Extinction rate of two strains with mutation

Each site of an infinite chain is empty (0) or holds a particle (of strain A or B). Strings of adjacent sites change as follows:
A → 0 at rate 1
B → 0 at rate 2
A → B at rate 1
B → A at rate 1
A0 → AA and 0A → AA at rate 0.5 each
B0 → BB and 0B → BB at rate 1 each
AB → 00 and BA → 00 at rate 1.5 each
Bound the gap α above the empty state: the supremum of the rates at which the mean particle number decays exponentially from every finite start.

Bounds are rounded outwards (lower ones down, upper ones up). The percentage width comes from the printed bounds.

Let [w] count the occurrences of a pattern w, with * for any site, and let a prime denote the expected rate of change. Empty sites can be eliminated, as in [A0] = [A] − [AA] − [AB]. Then
[A]′ = −[A] + [B] − [AA] − 2[AB] − 2[BA]
[B]′ = [A] − [B] − 2.5[AB] − 2.5[BA] − 2[BB]
[AA]′ = [A] − 5[AA] + 0.5[AB] + 0.5[BA] + [A*A] − [AAA] − 1.5[AAB] − [ABA] − 1.5[BAA]
[AB]′ = [AA] − 6.5[AB] + [BB] + 1.5[A*B] − 1.5[AAB] − 1.5[ABA] − 1.5[ABB] − 1.5[BAB]
[BA]′ = [AA] − 6.5[BA] + [BB] − 1.5[ABA] + 1.5[B*A] − 1.5[BAA] − 1.5[BAB] − 1.5[BBA]
[BB]′ = 2[B] − 8[BB] − 1.5[ABB] + 2[B*B] − 2[BAB] − 1.5[BBA] − 2[BBB]

Lower bounds. These equations need not close. It is enough to find a combination F, at least a multiple of the particle number, with F′ ≤ −γF in every finite configuration; then α ≥ γ.
- F = [A] + [B] has F′ = −[AA] − 4.5[AB] − 4.5[BA] − 2[BB]. On the configurations A, B, AA, AB, BA, BB, −F′/F is 0, 0, 0.50, 2.25, 2.25, 1.00. In general −F′ = [AA] + 4.5[AB] + 4.5[BA] + 2[BB] ≥ 0, which does not show decay.
- F = 100[A] + 81[B] − 45[AA] − 44[AB] − 52[BA] − 35[BB] = 39[A] + 46[B] + 52[0A] + 35[0B] + 9[A0] + 16[AA] has F′ = −64[A] − 51[B] + 29[AA] − 139[AB] − 87[BA] + 22[BB] − 45[A*A] − 66[A*B] + 45[AAA] + 133.5[AAB] + 189[ABA] + 118.5[ABB] − 78[B*A] − 70[B*B] + 145.5[BAA] + 214[BAB] + 130.5[BBA] + 70[BBB]. On the configurations A, B, AA, AB, BA, BB, −F′/F is 0.64, 0.63, 0.64, 1.85, 1.57, 0.63. In general −F′ − 0.62F = 0.3[B] + 2[0A] + 0.48[0B] + 0.9[AA] + 0.18[BB] + 76.5[0AB] + 53.74[0BA] + 45[A0A] + 66[A0B] + 9[AAB] + 90.26[AB0] + 37.76[ABB] + 78[B0A] + 70[B0B] + 67.5[BA0] + 1.24[BBA] ≥ 0, so α ≥ 0.62.

Upper bounds. Ending the process once its particles span more than 2 sites only speeds the decay. The shapes A, B, AA, AB, BA, BB then have the generator G = [[−3,1,1,0,0,0], [1,−5,0,0,0,2], [2,0,−5,1,1,0], [2,1,1,−8,0,1], [2,1,1,0,−8,1], [0,4,0,1,1,−8]]. The vector f = (48, 29, 44, 30, 30, 27) has −Gf = (71, 43, 64, 44, 44, 40) ≤ 1.49f, so α ≤ 1.49. Widths 1, 2, 3, 5, 7 with f optimized give 2.59, 1.48, 1.09, 0.864, 0.817 (the last in 2 s).

An F with F′ ≥ −γF likewise gives α ≤ γ. Linear programs over the patterns up to each length, verified in integers, give:
length | α ≥ | α ≤ | seconds
1 | none | 4.01 | 0.2
2 | 0.635 | 1.54 | 0.2
3 | 0.771 | 1.03 | 0.3
4 | 0.795 | 0.880 | 0.8
5 | 0.800 | 0.835 | 9

So 0.800 ≤ α ≤ 0.817, a width of 2.1% of the upper bound. Of the lengths tried, 2 is the first to prove exponential extinction.